Binary alloy on the hexagonal diamond lattice, with V₁, V₁′, V₂, V₂′ and V₃

The infinite hexagonal diamond lattice has sites (1,0,−1), (0,0,0), (0,0,3), (1,0,4), repeated with periods (1,1,0), (−1,2,0) and (0,0,8), with metric R² = 8x² + 8xy + 8y² + z². Each site has an occupation n = 0 or 1, and H = Σ V nᵢnⱼ, counting each pair once, with couplings labelled by symmetry class. A solute atom has n = 1, and a host atom n = 0.

class | R² | example | pairs per site
1 | 9 | (1,0,−1) to (0,0,0), Δz = ±1 | 3/2
1′ | 9 | (0,0,0) to (0,0,3), Δz = ±3 | 1/2
2 | 24 | (0,0,0) to (1,1,0), Δz = 0 | 3
2′ | 24 | (0,0,0) to (1,0,4), Δz = ±4 | 3
3 | 25 | (0,0,−5) to (0,0,0) | 1/2

Bound the least energy per site E₀ at each concentration θ from 0 to 1/2, for (V₁, V₁′, V₂, V₂′, V₃) = (12, 6, 4, −3, 3), (3, 1, 2, 1, −1), (5, 2, 2, −1, −1), (10, 3, −2, 4, 6) and (8, 8, −2, 1, 1).

With spatial averages θ = ⟨n⟩ and P = ⟨nᵢnⱼ⟩, the energy per site is E = (3/2)V₁P₁ + (1/2)V₁′P₁′ + 3V₂P₂ + 3V₂′P₂′ + (1/2)V₃P₃. An inequality that holds in every state of a small cluster can be averaged over all the cluster's symmetry images. That makes it a linear constraint on these moments in any configuration, periodic or not. Below, a, b, c, … are the values on a cluster's sites, in order, and brackets give the classes of their pairs. Coexisting domains of two structures attain the chord between their points (θ, E). Kanamori's method proves a chord to be E₀ by writing E minus the chord as a sum of nonnegative terms.

For (12, 6, 4, −3, 3), E = 18P₁ + 3P₁′ + 12P₂ − 9P₂′ + (3/2)P₃. A search of periodic cells suggests these structures, with moments (θ, P₁, P₁′, P₂, P₂′, P₃):
I: the pure host; (0, 0, 0, 0, 0, 0); E = 0
II: solute atoms only at (0,2,−1), (0,0,0), (0,3,3), (2,1,4), with periods (0,0,8), (2,2,0), (−2,4,0) (16-site cell, space group Cmce); (1/4, 0, 0, 0, 1/12, 0); E = −3/4
III: solute atoms only where x + y + 3z ≡ 0, 1 mod 6 (24-site cell, space group Pbcn); (1/3, 0, 0, 1/9, 2/9, 0); E = −2/3
IV: solute atoms only at (0,2,−1), (0,5,−1), (1,6,−1), (0,0,0), (3,0,0), (4,1,0), (0,3,3), (1,4,3), (1,7,3), (1,0,4), (2,1,4), (5,1,4), with periods (1,1,8), (−1,−1,8), (6,−6,0) (32-site cell, space group Cmc2₁); (3/8, 0, 0, 1/6, 1/4, 0); E = −1/4
V: solute atoms only where z ≡ 1 mod 2 (4-site cell, space group P6₃mc); (1/2, 0, 0, 1/2, 1/2, 0); E = 3/2

On the regular tetrahedron a (2,−1,0), b (0,0,0), c (1,1,0), d (1,0,4) [ab, ac, bc in class 2; ad, bd, cd in 2′], the integer N = a+b+c−d has ⟨N⟩ = 2θ and ⟨N²⟩ = 4θ + 6P₂ − 6P₂′, so N(N−1) ≥ 0 gives L₁ = θ + 3P₂ − 3P₂′ ≥ 0.
Chord I–II is exact, as E + 3θ = 3L₁ + 18P₁ + 3P₁′ + 3P₂ + (3/2)P₃ ≥ 0.
On the tetrahedron a (1,0,−1), b (2,−1,0), c (0,0,0), d (1,1,0) [ab, ac, ad in 1; bc, bd, cd in 2], N = a+b+c+d has ⟨N⟩ = 4θ and ⟨N²⟩ = 4θ + 6P₁ + 6P₂, so (N−1)(N−2) ≥ 0 gives L₂ = 1 − 4θ + 3P₁ + 3P₂ ≥ 0.
Chord II–III is exact, as E − (θ − 1) = 3L₁ + L₂ + 15P₁ + 3P₁′ + (3/2)P₃ ≥ 0.
On a (1,0,−1), b (2,−1,0), c (0,0,0), d (1,1,0), e (1,0,4) [ab, ac, ad in 1; bc, bd, cd in 2; be, ce, de in 2′; ae in 3], N = a+b+c+d−e has ⟨N⟩ = 3θ and ⟨N²⟩ = 5θ + 6P₁ + 6P₂ − 6P₂′ − 2P₃, so (N−1)(N−2) ≥ 0 gives L₃ = 1 − 2θ + 3P₁ + 3P₂ − 3P₂′ − P₃ ≥ 0.
Chord III–IV is exact, as E − (10θ − 4) = L₂ + 3L₃ + 6P₁ + 3P₁′ + (9/2)P₃ ≥ 0.
On a (1,0,−1), b (0,0,0), c (0,0,3), d (1,0,4) [ab, cd in 1; bc in 1′; ac, bd in 2′; ad in 3], N = a+b+c+d has ⟨N⟩ = 4θ and ⟨N²⟩ = 4θ + 4P₁ + 2P₁′ + 4P₂′ + 2P₃, so (N−1)(N−2) ≥ 0 gives L₄ = 1 − 4θ + 2P₁ + P₁′ + 2P₂′ + P₃ ≥ 0.
Chord IV–V is exact, as E − (14θ − 11/2) = 4L₃ + (3/2)L₄ + 3P₁ + (3/2)P₁′ + 4P₃ ≥ 0.

The formation energies E − (51/2)θ are −57/8 (II), −55/6 (III), −157/16 (IV) and −45/4 (V). A linear program at fixed θ also bounds E₀, starting from the range that the one-site moment leaves each term alone (Fréchet's inequalities). The table gives its bound at the θ of II, III, IV and V as larger clusters are admitted, and the worst gap there, relative to the 39/8 by which V beats a random arrangement with the same θ, which has E = 51/8.

θ | 1/4 | 1/3 | 3/8 | 1/2 | gap
each term alone (Fréchet) | −9/4 | −3 | −27/8 | −9/2 | 123%
plus L on ≤ 4 sites | −3/4 | −2/3 | −5/8 | −1/2 | 41%
plus L on ≤ 5 sites | −3/4 | −2/3 | −1/4 | 3/2 | 0

For (3, 1, 2, 1, −1), E = (9/2)P₁ + (1/2)P₁′ + 6P₂ + 3P₂′ − (1/2)P₃. The candidates are:
I: θ = 0, E = 0
VI: solute atoms only where 2x + z ≡ 0 mod 5 (20-site cell, space group C2/c); (1/5, 0, 0, 0, 0, 1/5); E = −1/10
VII: solute atoms only at (0,2,−1), (0,0,0), (0,0,3), (0,2,4), with periods (0,0,8), (2,2,0), (−2,4,0) (16-site cell, space group P6₃/mmc); (1/4, 0, 1/4, 0, 0, 1/4); E = 0
VIII: solute atoms only where 2x + z ≡ 0, 2 mod 5 (20-site cell, space group C2/c); (2/5, 1/15, 1/5, 2/15, 1/15, 2/5); E = 6/5
IX: solute atoms only where x + y ≡ 0 mod 2 (8-site cell, space group Pmma); (1/2, 1/6, 1/2, 1/6, 1/6, 1/2); E = 9/4

On (0,0,−5), (0,0,0) [in class 3], L₅ = ⟨a(1−b)⟩ = θ − P₃ ≥ 0.
Chord I–VI is exact, as E + (1/2)θ = (1/2)L₅ + (9/2)P₁ + (1/2)P₁′ + 6P₂ + 3P₂′ ≥ 0.
On the centred tetrahedron a (1,0,−4), b (1,0,−1), c (2,−1,0), d (0,0,0), e (1,1,0) [bc, bd, be in 1; ab in 1′; cd, ce, de in 2; ac, ad, ae in 2′], N = a+b+c+d+e has ⟨N⟩ = 5θ and ⟨N²⟩ = 5θ + 6P₁ + 2P₁′ + 6P₂ + 6P₂′, so (N−1)(N−2) ≥ 0 gives L₆ = 1 − 5θ + 3P₁ + P₁′ + 3P₂ + 3P₂′ ≥ 0.
Chord VI–VII is exact, as E − (2θ − 1/2) = (1/2)L₅ + (1/2)L₆ + 3P₁ + (9/2)P₂ + (3/2)P₂′ ≥ 0.
On the sites of L₁, N = a+b+c+d has ⟨N⟩ = 4θ and ⟨N²⟩ = 4θ + 6P₂ + 6P₂′, so (N−1)(N−2) ≥ 0 gives L₇ = 1 − 4θ + 3P₂ + 3P₂′ ≥ 0.
Chord VII–VIII is exact, as E − (8θ − 2) = L₂ + (1/2)L₅ + (1/2)L₆ + (1/2)L₇ ≥ 0.
On the sites of L₆, N = a+b+c+d+e has ⟨N⟩ = 5θ and ⟨N²⟩ = 5θ + 6P₁ + 2P₁′ + 6P₂ + 6P₂′, so (N−2)(N−3) ≥ 0 gives L₈ = 3 − 10θ + 3P₁ + P₁′ + 3P₂ + 3P₂′ ≥ 0.
Chord VIII–IX is exact, as E − ((21/2)θ − 3) = L₂ + (1/2)L₅ + (1/2)L₇ + (1/2)L₈ ≥ 0.
The formation energies E − (27/2)θ are −14/5 (VI), −27/8 (VII), −21/5 (VIII) and −9/2 (IX). At θ = 1/2 the linear program's bound, with Fréchet's inequalities always kept, drops from 9/4 to 2 without L₇ and 2 without L₈. No other single L matters there.

For (5, 2, 2, −1, −1), E = (15/2)P₁ + P₁′ + 6P₂ − 3P₂′ − (1/2)P₃. The candidates are:
I: θ = 0, E = 0
II: θ = 1/4, E = −1/4
III: θ = 1/3, E = 0
IV: θ = 3/8, E = 1/4
X: solute atoms only where x − y + 3z ≡ 0, 1 mod 6 (8-site cell, space group Pnnm); (1/2, 1/6, 0, 1/6, 1/3, 0); E = 5/4

On the sites of L₃, N = a+b+c+d−e has ⟨N⟩ = 3θ and ⟨N²⟩ = 5θ + 6P₁ + 6P₂ − 6P₂′ − 2P₃, so N(N−1) ≥ 0 gives L₉ = θ + 3P₁ + 3P₂ − 3P₂′ − P₃ ≥ 0.
Chord I–II is exact, as E + θ = (1/2)L₁ + (1/2)L₉ + 6P₁ + P₁′ + 3P₂ ≥ 0.
Chord II–III is exact, as E − (3θ − 1) = (1/2)L₁ + L₂ + (1/2)L₉ + 3P₁ + P₁′ ≥ 0.
Chord III–IV is exact, as E − (6θ − 2) = L₂ + L₃ + (3/2)P₁ + P₁′ + (1/2)P₃ ≥ 0.
Chord IV–X is exact, as E − (8θ − 11/4) = (1/2)L₂ + (3/2)L₃ + (3/4)L₄ + (1/4)P₁′ + (1/4)P₃ ≥ 0.
The formation energies E − 11θ are −3 (II), −11/3 (III), −31/8 (IV) and −17/4 (X). At θ = 1/2 the linear program's bound drops from 5/4 to 1/2 without L₃ and 1 without L₄. No other single L matters there.

For (10, 3, −2, 4, 6), E = 15P₁ + (3/2)P₁′ − 6P₂ + 12P₂′ + 3P₃. The candidates are:
I: θ = 0, E = 0
XI: solute atoms only where 2x − 2y + 3z ≡ 5 mod 6 (4-site cell, space group P3m1); (1/4, 0, 0, 1/4, 0, 0); E = −3/2
XII: solute atoms only where z ≡ 0 mod 3 (12-site cell, space group P6₃/mmc); (1/3, 0, 1/3, 1/3, 0, 0); E = −3/2
XIII: solute atoms only where x − y ≡ 1 mod 3 (4-site cell, space group P-6m2); (1/2, 0, 1/2, 1/2, 0, 1/2); E = −3/4

On (0,0,0), (1,1,0) [in class 2], L₁₀ = ⟨a(1−b)⟩ = θ − P₂ ≥ 0.
Chord I–XI is exact, as E + 6θ = 6L₁₀ + 15P₁ + (3/2)P₁′ + 12P₂′ + 3P₃ ≥ 0.
Chord XI–XII is exact, as E + 3/2 = (3/2)L₄ + 6L₁₀ + 12P₁ + 9P₂′ + (3/2)P₃ ≥ 0.
On (0,0,0), (0,0,3) [in class 1′], L₁₁ = ⟨b(1−a)⟩ = θ − P₁′ ≥ 0.
Chord XII–XIII is exact, as E − ((9/2)θ − 3) = 3L₄ + 6L₁₀ + (3/2)L₁₁ + 9P₁ + 6P₂′ ≥ 0.
The formation energies E − (51/2)θ are −63/8 (XI), −10 (XII) and −27/2 (XIII). At θ = 1/2 the linear program's bound drops from −3/4 to −9/4 without L₄. No other single L matters there.

For (8, 8, −2, 1, 1), E = 12P₁ + 4P₁′ − 6P₂ + 3P₂′ + (1/2)P₃. The candidates are:
I: θ = 0, E = 0
XI: θ = 1/4, E = −3/2
XIV: solute atoms only where z ≡ 0, 1 mod 6 (12-site cell, space group P6₃/mmc); (1/3, 0, 0, 1/3, 0, 1/3); E = −11/6
V: θ = 1/2, E = −3/2

Chord I–XI is exact, as E + 6θ = 6L₁₀ + 12P₁ + 4P₁′ + 3P₂′ + (1/2)P₃ ≥ 0.
Chord XI–XIV is exact, as E − (−4θ − 1/2) = (1/2)L₄ + 6L₁₀ + 11P₁ + (7/2)P₁′ + 2P₂′ ≥ 0.
On (1,0,−1), (0,0,0), (1,0,4) [ab in 1; bc in 2′; ac in 3], (a+b−c)(a+b−c−1) ≥ 0 gives L₁₂ = θ + P₁ − P₂′ − P₃ ≥ 0.
Chord XIV–V is exact, as E − (2θ − 5/2) = (5/2)L₄ + 6L₁₀ + 2L₁₂ + 5P₁ + (3/2)P₁′ ≥ 0.
The formation energies E − (27/2)θ are −39/8 (XI), −19/3 (XIV) and −33/4 (V). At θ = 1/2 the linear program's bound drops from −3/2 to −5/2 without L₄ and −2 without L₁₂. No other single L matters there.

The searches whose results were kept took 0.06 s, with candidate clusters and inequalities already listed.